Local energies for the spin-1/2 XXZ model on two squares that share a corner

The bonds ⟨ij⟩ are 1–2, 1–3, 2–4, 3–4, 4–5, 4–6, 5–7, 6–7. H = Σ J [SᵢˣSⱼˣ + SᵢʸSⱼʸ + Δ SᵢᶻSⱼᶻ], in the sector whose total Sᶻ is N below its maximum. Enclose the lowest eigenvalue E₀ for
  (a) N = 3; J = 4; Δ = 1
  (b) N = 3; J = 4; Δ = −1/2
  (c) N = 3; J = 4; Δ = 0

Bounds are rounded outwards (lower ones down, upper ones up). Percentages come from the rounded numbers as printed.

(a) Turn sites 1, 4 and 7 by π about z, which reverses the sign of the transverse terms (Marshall). No off-diagonal element is positive, so by Perron–Frobenius some ground state is nonnegative and has every symmetry. Up to the site permutations (1 7)(2 5 3 6) and (2 3), the amplitudes (with their weights) are ψ₁ on ↓↓↓↑↑↑↑ (2), ψ₂ on ↓↓↑↓↑↑↑ (4), ψ₃ on ↓↓↑↑↓↑↑ (8), ψ₄ on ↓↓↑↑↑↑↓ (4), ψ₅ on ↓↑↑↓↓↑↑ (4), ψ₆ on ↓↑↑↓↑↑↓ (1), ψ₇ on ↓↑↑↑↓↓↑ (2), ψ₈ on ↑↓↓↓↑↑↑ (2), ψ₉ on ↑↓↓↑↓↑↑ (4), ψ₁₀ on ↑↓↑↓↓↑↑ (4). The weight w counts the configurations that share an amplitude. H is symmetric for the squared norm Σ wψ², and ⟨H⟩ = Σ wψ(Hψ)/Σ wψ². On the amplitudes, H acts as
  (Hψ)₁ = 4ψ₁ − 4ψ₂
  (Hψ)₂ = −2ψ₁ − 4ψ₃ − 2ψ₈
  (Hψ)₃ = −2ψ₂ − 2ψ₄ − 2ψ₅ − 2ψ₉
  (Hψ)₄ = −4ψ₃ − 2ψ₆ − 2ψ₇
  (Hψ)₅ = −4ψ₃ − 4ψ₅ − 2ψ₆ − 2ψ₇ − 4ψ₁₀
  (Hψ)₆ = −8ψ₄ − 8ψ₅ − 8ψ₆
  (Hψ)₇ = −4ψ₄ − 4ψ₅ − 4ψ₇ − 4ψ₉
  (Hψ)₈ = −4ψ₂ − 4ψ₉
  (Hψ)₉ = −4ψ₃ − 2ψ₇ − 2ψ₈ − 4ψ₉ − 4ψ₁₀
  (Hψ)₁₀ = −4ψ₅ − 4ψ₉
The row sums are 0, −8, −8, −8, −16, −24, −16, −8, −16, −8, so E₀ ≥ −24 (Gershgorin).

For any positive ψ, the lowest level is a weighted average of the entry-by-entry ratios Hψ/ψ, as the overlap of ψ with that nonnegative ground state shows. So the least ratio is a lower bound (Barta), while ⟨H⟩ is an upper bound. ψ = (1, 1, 2, 2, 3, 6, 3, 2, 3, 2) gives Hψ = (0, −14, −18, −26, −46, −88, −44, −16, −38, −24), with ratios of about 0, −14, −9, −13, −15.33, −14.67, −14.67, −8, −12.67, −12. The least gives E₀ ≥ −46/3 ≥ −15.3334, and ⟨H⟩ = (−56 − 288 − 208 − 552 − 528 − 264 − 64 − 456 − 192)/(2 + 4 + 32 + 16 + 36 + 36 + 18 + 8 + 36 + 16) = −652/51 ≤ −12.7843.

ψ = (1, 2, 3, 5, 8, 18, 8, 2, 5, 4) gives Hψ = (−4, −18, −40, −64, −112, −248, −104, −28, −68, −52), with ratios of about −4, −9, −13.33, −12.8, −14, −13.78, −13, −14, −13.6, −13. The least gives E₀ ≥ −14, and ⟨H⟩ = (−8 − 144 − 960 − 1280 − 3584 − 4464 − 1664 − 112 − 1360 − 832)/(2 + 16 + 72 + 100 + 256 + 324 + 128 + 8 + 100 + 64) = −7204/535 ≤ −13.4654.

Hence −14 ≤ E₀ ≤ −13.4654, a gap of 9.8% of the trial energy's depth below the best unsymmetrized configuration (at −8). Numerically (uncertified) E₀ ≈ −13.5260, so the lower bound has 89% of the slack.

(b) Now
  (Hψ)₁ = −2ψ₁ − 4ψ₂
  (Hψ)₂ = −2ψ₁ − 4ψ₃ − 2ψ₈
  (Hψ)₃ = −2ψ₂ − 2ψ₄ − 2ψ₅ − 2ψ₉
  (Hψ)₄ = −4ψ₃ − 2ψ₆ − 2ψ₇
  (Hψ)₅ = −4ψ₃ + 2ψ₅ − 2ψ₆ − 2ψ₇ − 4ψ₁₀
  (Hψ)₆ = −8ψ₄ − 8ψ₅ + 4ψ₆
  (Hψ)₇ = −4ψ₄ − 4ψ₅ + 2ψ₇ − 4ψ₉
  (Hψ)₈ = −4ψ₂ − 4ψ₉
  (Hψ)₉ = −4ψ₃ − 2ψ₇ − 2ψ₈ + 2ψ₉ − 4ψ₁₀
  (Hψ)₁₀ = −4ψ₅ − 4ψ₉
The row sums are −6, −8, −8, −8, −10, −12, −10, −8, −10, −8, so E₀ ≥ −12.

ψ = (2, 3, 4, 4, 5, 6, 5, 4, 5, 5) gives Hψ = (−16, −28, −34, −38, −48, −48, −46, −32, −44, −40), with ratios of about −8, −9.33, −8.5, −9.5, −9.6, −8, −9.2, −8, −8.8, −8. The least gives E₀ ≥ −48/5 = −9.6, and ⟨H⟩ = (−64 − 336 − 1088 − 608 − 960 − 288 − 460 − 256 − 880 − 800)/(8 + 36 + 128 + 64 + 100 + 36 + 50 + 32 + 100 + 100) = −2870/327 ≤ −8.7767.

ψ = (4, 7, 9, 10, 12, 14, 12, 8, 11, 11) gives Hψ = (−36, −60, −80, −88, −108, −120, −108, −72, −98, −92), with ratios of about −9, −8.57, −8.89, −8.8, −9, −8.57, −9, −9, −8.91, −8.36. The least gives E₀ ≥ −9, and ⟨H⟩ = (−288 − 1680 − 5760 − 3520 − 5184 − 1680 − 2592 − 1152 − 4312 − 4048)/(32 + 196 + 648 + 400 + 576 + 196 + 288 + 128 + 484 + 484) = −1259/143 ≤ −8.8041.

Hence −9 ≤ E₀ ≤ −8.8041, a gap of 2.9% of the trial energy's depth below the best unsymmetrized configuration (at −2). Numerically E₀ ≈ −8.8084, so the lower bound has 98% of the slack.

(c) Now
  (Hψ)₁ = −4ψ₂
  (Hψ)₂ = −2ψ₁ − 4ψ₃ − 2ψ₈
  (Hψ)₃ = −2ψ₂ − 2ψ₄ − 2ψ₅ − 2ψ₉
  (Hψ)₄ = −4ψ₃ − 2ψ₆ − 2ψ₇
  (Hψ)₅ = −4ψ₃ − 2ψ₆ − 2ψ₇ − 4ψ₁₀
  (Hψ)₆ = −8ψ₄ − 8ψ₅
  (Hψ)₇ = −4ψ₄ − 4ψ₅ − 4ψ₉
  (Hψ)₈ = −4ψ₂ − 4ψ₉
  (Hψ)₉ = −4ψ₃ − 2ψ₇ − 2ψ₈ − 4ψ₁₀
  (Hψ)₁₀ = −4ψ₅ − 4ψ₉
The row sums are −4, −8, −8, −8, −12, −16, −12, −8, −12, −8, so E₀ ≥ −16.

ψ = (1, 2, 3, 3, 4, 6, 4, 3, 4, 3) gives Hψ = (−8, −20, −26, −32, −44, −56, −44, −24, −38, −32), with ratios of about −8, −10, −8.67, −10.67, −11, −9.33, −11, −8, −9.5, −10.67. The least gives E₀ ≥ −11, and ⟨H⟩ = (−16 − 160 − 624 − 384 − 704 − 336 − 352 − 144 − 608 − 384)/(2 + 16 + 72 + 36 + 64 + 36 + 32 + 18 + 64 + 36) = −464/47 ≤ −9.8723.

ψ = (2, 4, 6, 7, 10, 14, 10, 5, 8, 7) gives Hψ = (−16, −38, −58, −72, −100, −136, −100, −48, −82, −72), with ratios of about −8, −9.5, −9.67, −10.29, −10, −9.71, −10, −9.6, −10.25, −10.29. The least gives E₀ ≥ −72/7 ≥ −10.2858, and ⟨H⟩ = (−64 − 608 − 2784 − 2016 − 4000 − 1904 − 2000 − 480 − 2624 − 2016)/(8 + 64 + 288 + 196 + 400 + 196 + 200 + 50 + 256 + 196) = −9248/927 ≤ −9.9762.

Hence −10.2858 ≤ E₀ ≤ −9.9762, a gap of 3.1% of the trial energy's depth below the best unsymmetrized configuration (at 0). Numerically E₀ ≈ −9.9865, so the lower bound has 97% of the slack.